Weighted clusters for the transverse-field Ising antiferromagnet on the simplex-decorated quartz net, J = (1, 1, 1, 1), h = 0.6

Spins 1/2 with Pauli matrices X, Y, Z sit on the infinite quartz net with every site replaced by a fully connected group of sites, one for each of its bonds. Its 3D cell has twelve sites (A1 to A12), and A12(−1,−1,0) is A12 shifted by (−1,−1,0) cells. Each cell's 24 bonds form four symmetry classes:
class 1, J₁ = 1: A1–A3, A2–A9, A4–A7, A5–A11, A6–A10, A8–A12 (making dimers)
class 2, J₂ = 1: A1–A12, A2–A4, A3–A8, A5–A6, A7–A9, A10–A11 (making dimers)
class 3, J₃ = 1: A1–A8, A2–A7, A3–A12, A4–A9, A5–A10, A6–A11 (making dimers)
class 4, J₄ = 1: A1–A2, A3–A5, A4–A12(−1,−1,0), A6–A8(0,−1,0), A7–A10(−1,0,−1), A9–A11(0,0,−1) (making dimers)
H = Σ J ZᵢZⱼ − h Σ Xᵢ counts each bond once, with h = 0.6. Bound the ground-state energy per site, e.

Bounds are rounded outwards (lower ones down, upper ones up), and a tiny safety margin can shift even round values. Gaps and percentages come from the printed numbers.

Let z₁, z₂, z₃, z₄ be the means of ⟨ZZ⟩ over each class and x that of ⟨X⟩ over the sites. Then e = 0.5 z₁ + 0.5 z₂ + 0.5 z₃ + 0.5 z₄ − 0.6 x. A site's X term anticommutes with its half of its bonds, of norm 2. Their squares add, so e ≥ −√(0.6² + 2²) ≥ −2.0881.

Any state bounds e from above. These repeat a unit along the given cell vectors, perhaps with commuting or disjoint gates on top, so that interval arithmetic can evaluate them on the infinite lattice.
optimized unit | repeated by | e ≤
twelve unentangled spins | (1,0,0) (0,1,0) (0,0,1) | −1.09 + 10⁻⁶
twelve spins with 24 commuting gates exp(−iθSᶻSᶻ), one a bond, in local axes | (1,0,0) (0,1,0) (0,0,1) | −1.0934
one 16-site and one 8-site cluster | (1,1,−1) (1,0,0) (0,1,1) | −1.0928
one 12-site cluster joined by three 4-site gates | (1,0,0) (0,1,0) (0,0,1) | −1.0939

For Anderson's cluster bound, spread one cell's total couplings, 6 for z₁, 6 for z₂, 6 for z₃, 6 for z₄ and −7.2 for x, over the matching terms in a cluster, to make an operator W. Averaged over its symmetry copies, ⟨W⟩ = 12e in the ground state, so e ≥ λ/12 for its lowest eigenvalue λ. The weights can be tuned, and other terms added with weights that cancel over equivalent places, since neither changes that average. These are five of 35 clusters tried with tuned weights, each the best trade-off of bound and simplicity in its size range, except IV, picked as a weaker contrast:
I, a class-3 bond with its four neighbours: A1, A8, A3, A12, A2, A6(0,1,0)
II, a tetrahedron with its four neighbours: A1, A3, A8, A12, A2, A5, A6(0,1,0), A4(1,1,0)
III, a class-1 bond with its four neighbours and four further sites: A1, A3, A8, A12, A2, A5, A6(0,1,0), A4(1,1,0), A9, A11
IV, a class-2 bond with two of its four neighbours and six further sites: A1, A12, A2, A4(1,1,0), A9, A7(1,1,0), A4, A2(1,1,0), A7, A9(1,1,0)
V, a tetrahedron with its four neighbours and four further sites: A1, A3, A8, A12, A2, A5, A6(0,1,0), A4(1,1,0), A9, A11, A10(0,1,0), A7(1,1,0)

The table has certified lower bounds on e, with the number of free weights in brackets. The gap is from a row's best bound to the best trial state's energy, relative to that energy's magnitude, 1.0939.
cluster | sites | bonds by class | equal weights | tuned weights | added pair terms | added three-site terms | gap | seconds
I | 6 | 2+2+2+2 | −1.1552 | −1.1304 (3) | −1.1228 (5) | −1.1225 (12) | 2.6% | 0.2
II | 8 | 2+2+2+4 | −1.1396 | −1.1114 (1) | none free | none free | 1.6% | 0.4
III | 10 | 4+2+2+4 | −1.5858 | −1.1111 (7) | −1.1090 (28) | −1.1077 (140) | 1.3% | 43
IV | 10 | 4+5+4+2 | −1.3054 | −1.1404 (8) | −1.1201 (19) | −1.1187 (54) | 2.3% | 6
V | 12 | 6+2+2+4 | −1.7582 | −1.1111 (3) | −1.1089 (8) | not run | 1.4% | 3
On III, tuned weights close 97% of the gap from −1.5858, added pair terms 0.43% and added three-site terms 0.26%. The 8 sites of II beat the 10 of IV by 0.0073.

Number the sites of II from 1 to 8. Each row's terms share its weight evenly.
for | terms | equal weight | mean in a ground state of that W | tuned weight
z₁ | 1–2, 3–4 | 6 | −0.304 | 6
z₂ | 1–4, 2–3 | 6 | −0.304 | 6
z₃ | 1–3, 2–4 | 6 | −0.304 | 6
z₄ | 1–5, 2–6, 3–7, 4–8 | 6 | −0.769 | 6
x | 1, 2, 3, 4 | −3.6 | 0.373 | −6
x | 5, 6, 7, 8 | −3.6 | 0.626 | −1.2
Equal weights let x be 0.373 on site 1 but 0.626 on the equivalent site 5. Tuning gives these two terms the weights −1.5 and −0.30, and both means become 0.427 in a mixture of the tuned W's lowest states. With these rounded weights, interval Cholesky factorization proves W ≥ −13.3362, so e ≥ −1.1114.

The best lower bound is the table's entry for III with added three-site terms, whose certificate isn't printed. So −1.1077 ≤ e ≤ −1.0939, which is 0.0039 to 0.0177 below the unentangled state's −1.09. Diagonalizing 12 sites with periods (1,0,0) (0,1,0) (0,0,1) gives an uncertified −1.1047.
uncertified mean | optimum of cluster III | best trial state | difference × coefficient in e
z₁ | −0.1469 | 0.2895 | 0.2182
z₂ | −0.3584 | −0.8895 | −0.2656
z₃ | −0.3584 | −0.3004 | 0.0290
z₄ | −0.8530 | −0.8926 | −0.0198
x | 0.4155 | 0.3292 | 0.0518
The last column adds up to 0.0136, which differs from cluster III's gap of 0.0138 owing to rounding.

Retuning cluster III, without added terms, at other values of h gives these bounds, beside some of its uncertified means:
h | e ≥ | x
0 | −1.0001 | 0.00
0.2 | −1.0103 | 0.11
0.4 | −1.0446 | 0.24
0.8 | −1.2144 | 0.60
1 | −1.3474 | 0.72
1.4 | −1.6645 | 0.85
Used as a trial state at another h, the original ground state has energy e + (−x)(h − 0.6), which can't be below that row's bound. Since e ≤ −1.0939, h = 0.8 gives x ≤ (−1.2144 + 1.0939)/(−0.2) ≤ 0.603 and h = 0.4 gives x ≥ (−1.0446 + 1.0939)/0.2 ≥ 0.246.